Sums of squares for a spin-½ chain with XXZ, ZXX, XYY, YYX and X terms

Each site n ∈ ℤ has a spin ½, with Pauli matrices Xₙ, Yₙ, Zₙ, and

H = Σₙ [XₙXₙ₊₁Zₙ₊₂ + ZₙXₙ₊₁Xₙ₊₂ + XₙYₙ₊₁Yₙ₊₂ + YₙYₙ₊₁Xₙ₊₂ + Xₙ].

Bound the ground-state energy per site, e, by writing H as a constant plus squares.

Bounds are rounded outwards (lower ones down, upper ones up). Gaps come from the printed numbers.

Term by term, e ≥ −5. Anticommuting terms do better, with a term shared among its translates where that helps: (X₁X₂Z₃ + X₂Y₃Y₄ + X₃)² = 3, ((1/3)Z₁X₂X₃ + (1/3)Z₂X₃X₄ + (1/3)Z₃X₄X₅)² = 1/3 and ((1/3)Y₁Y₂X₃ + (1/3)Y₂Y₃X₄ + (1/3)Y₃Y₄X₅)² = 1/3, so e ≥ −√3 − √(1/3) − √(1/3) ≥ −2.887.

A square A†A has a nonnegative mean, and a Pauli string's lies in [−1, 1]. Write ≃ for equality once summed over translates.
A = 8 + 3X₃ − Y₂Y₃ + 3X₁Y₂Y₃ + 3X₃Y₄Y₅ + 6Z₃X₄X₅ has A†A = 128 − 6X₁ + 48X₃ − 16Y₂Y₃ + 18Y₄Y₅ + 48X₁Y₂Y₃ + 48X₃Y₄Y₅ + 96Z₃X₄X₅ ≃ 128 + 42X₁ + 2Y₁Y₂ + 96X₁Y₂Y₃ + 96Z₁X₂X₃.
B = 10 + 4X₃ − X₂Z₃ + 4X₁X₂Z₃ + 3X₃X₄Z₅ + 7Y₃Y₄X₅ has B†B = 191 − 8X₁ + 80X₃ − 20X₂Z₃ + 24X₄Z₅ + 80X₁X₂Z₃ + 60X₃X₄Z₅ + 140Y₃Y₄X₅ ≃ 191 + 72X₁ + 4X₁Z₂ + 140X₁X₂Z₃ + 140Y₁Y₂X₃.
The summand of H is then ≃ 0.0104 A†A + 0.00714 B†B − 2.69494 + 0.04912 X₁ − 0.02856 X₁Z₂ − 0.0208 Y₁Y₂ + 0.0004 X₁X₂Z₃ + 0.0016 X₁Y₂Y₃ + 0.0004 Y₁Y₂X₃ + 0.0016 Z₁X₂X₃, so e ≥ −2.79742, after subtracting the sizes of the leftover strings.

Matrix-product states of bond dimension χ give e ≤ −2.350 (χ = 2), −2.384 (χ = 4) and −2.387 (χ = 8 to 32). From its unrounded means, the best has ⟨A†A⟩ = 18.3 and ⟨B†B⟩ = 24.4. With their weights these contribute 0.190 + 0.174 = 0.364 to its excess of about 0.410 over −2.79742, and the leftover strings the rest. The best product state found has −1.633, which puts the correlation energy at about 0.754. Gaps to −2.387 below are fractions of that.

A semidefinite program finds the best squares built from all strings, of limited length, in a window of sites, with leftover terms of H bounded by their size:

most factors | most sites spanned | window | strings | e ≥ | gap | time
1 | 1 | 4 | 13 | −5 | 347% | 0.01 s
1 | 1 | 12 | 37 | −5 | 347% | 0.02 s
2 | 2 | 4 | 40 | −2.706 | 42% | 0.03 s
2 | 2 | 10 | 112 | −2.537 | 20% | 0.3 s
2 | 3 | 6 | 100 | −2.448 | 8.1% | 0.2 s
3 | 3 | 4 | 112 | −2.581 | 26% | 0.1 s
3 | 3 | 6 | 208 | −2.416 | 3.8% | 2 s
2 | 3 | 10 | 184 | −2.421 | 4.5% | 2 s

So −2.416 ≤ e ≤ −2.387. The lower bound comes from the row (3, 3, 6), by a separate certificate that is not printed. The row (2, 3, 6) falls from −2.448 to −2.459 when the squares may not use Yₙ anywhere, −2.458 without YₙXₙ₊₁, −2.458 without XₙYₙ₊₁, −2.458 without Xₙ, −2.458 without Zₙ, −2.457 without XₙXₙ₊₁, −2.456 without ZₙYₙ₊₁ and −2.456 without YₙZₙ₊₁. Other strings, which it uses no more than these, were not tested.

uncertified mean | best row's optimum | trial state
XₙXₙ₊₁Zₙ₊₂ | −0.473 | −0.456
ZₙXₙ₊₁Xₙ₊₂ | −0.473 | −0.456
XₙYₙ₊₁Yₙ₊₂ | −0.415 | −0.403
YₙYₙ₊₁Xₙ₊₂ | −0.415 | −0.403
Xₙ | −0.639 | −0.670
XₙZₙ₊₁ | 0.466 | 0.469
YₙYₙ₊₁ | 0.449 | 0.441